Four pairs in 14 levels with a shell gap, with a coupling of finite range in energy

A grain has 14 twofold levels at ε₁, …, ε₁₄ = 0, 1, 2, 3, 6, 7, 8, 9, 10, 11, 12, 13, 14, 15. With b_i† creating a pair in level i and n_i = b_i†b_i = 0 or 1, H = Σ 2ε_i n_i − Σ G_ij b_i†b_j, where G_ij = 0.6 for |i − j| ≤ 4 and 0 beyond. Bound the lowest energy E of 8 electrons that are all paired (1,001 states).

Bounds are rounded outwards (lower ones down, upper ones up). Gaps come from the printed numbers.

The best single filling of four levels gives E ≤ 12 − 2.4 = 9.6. Second-order perturbation theory lowers that by 0.6²/6 + 0.6²/8 + 0.6²/8 + 0.6²/10 + … (10 terms) ≈ 0.378, to 9.222, which the bounds below show to be over E. ⟨H⟩ is linear in the positive matrix P_ij = ⟨b_i†b_j⟩ of trace 4, and a single pair's energies are ≥ −1.10, 1.34, 3.44, 5.52, …, so E ≥ 4·(−1.10) = −4.40. Yang's cap of 4·11/14 = 22/7 on P's eigenvalues gives E ≥ (22/7)·(−1.10) + (6/7)·1.34 ≥ −2.31.

Projected BCS gives E ≤ 9.113 and diagonalization gives E ≤ 9.071, a gain of 0.529 on the single filling, and gaps are shares of that. Minimizing ⟨H⟩ under more and more conditions that every state obeys (⪰ 0 marks a Gram matrix) gives lower bounds:
(1) P ⪰ 0, ⟨n_i⟩ ≤ 1 and Σ⟨n_i⟩ = 4 (105 moments, 30 ms): E ≥ 1.062, gap 1514%. This optimum has |P(1,2)| = 1.00, above √((1 − ⟨n₁⟩)(1 − ⟨n₂⟩)) = √((1 − 1.00)(1 − 1.00)), which (2) forbids.
(2) Holes, ⟨b_i b_j†⟩ ⪰ 0 (105 moments, 30 ms): E ≥ 9.044, gap 5.1%.
(3) Positive density matrices for all 91 sets of two levels (196 moments, 0.3 s): E ≥ 9.044, no gain to these digits.
(4) ⟨n_i n_j⟩ ⪰ 0 and Σ_j ⟨n_i n_j⟩ = 4⟨n_i⟩ (196 moments, 0.3 s): E ≥ 9.045, gap 4.9%.
(5) The 28 matrices ⟨m b_i†b_j + (1 − m) b_j b_i†⟩ ⪰ 0, with m = n_k or 1 − n_k and i, j ≠ k (196 moments, 0.4 s): E ≥ 9.048, gap 4.3%.
(6) Both halves of (5) separately, with Σ_(k≠i,j) ⟨n_k b_i†b_j⟩ = 3 P_ij for i ≠ j (1,288 moments, 2 s): E ≥ 9.057, gap 2.6%.
At (5), dropping (2) gives 9.048, (3) gives 9.044 and (4) gives 9.048.

Some of the moments at some of these optima (uncertified), beside the trial states':
optimum | (1) | (2) | (4) | (6) | projected BCS | diagonalization
⟨n₁⟩ | 1.00 | 0.99 | 0.99 | 0.99 | 1.00 | 1.00
⟨n₂⟩ | 1.00 | 0.99 | 0.99 | 0.99 | 0.99 | 0.99
⟨n₃⟩ | 1.00 | 0.97 | 0.97 | 0.98 | 0.98 | 0.98
⟨n₄⟩ | 0.84 | 0.95 | 0.95 | 0.95 | 0.96 | 0.96
⟨n₅⟩ | 0.10 | 0.05 | 0.05 | 0.04 | 0.04 | 0.04
⟨n₆⟩ | 0.04 | 0.03 | 0.03 | 0.02 | 0.02 | 0.02
⟨n₇⟩ | 0.02 | 0.01 | 0.01 | 0.01 | 0.01 | 0.01
⟨n₈⟩ | 0.004 | 0.01 | 0.01 | 0.01 | 0.004 | 0.005
P(4,1) | 0.92 | 0.01 | 0.01 | 0.01 | 0.01 | 0.01
P(4,3) | 0.92 | 0.04 | 0.03 | 0.03 | 0.03 | 0.03
P(4,5) | 0.28 | 0.16 | 0.15 | 0.14 | 0.15 | 0.14
P(4,6) | 0.18 | 0.11 | 0.11 | 0.11 | 0.11 | 0.10
P(4,14) | 0.0005 | 0.0006 | 0.0006 | 0.0006 | 0.0004 | 0.0005
P's top eigenvalue | 4.00 | 1.12 | 1.11 | 1.11 | 1.10 | 1.10

So E is 9.057 to 9.071, with the lower bound from step (6), whose own certificate isn't printed. Other sectors are bounded by separate runs of step (6) and of the trial states. With levels 4 and 5 blocked by single electrons (energy 3 + 6) and three pairs in the rest, the total is 13.094 to 13.095. Breaking that pair changes the energy by 4.023 to 4.038, against 3 without interaction. With levels 3 and 5 blocked by single electrons (energy 2 + 6) and three pairs in the rest, the total is 14.036 to 14.037. Breaking that pair changes the energy by 4.965 to 4.980, against 4 without interaction.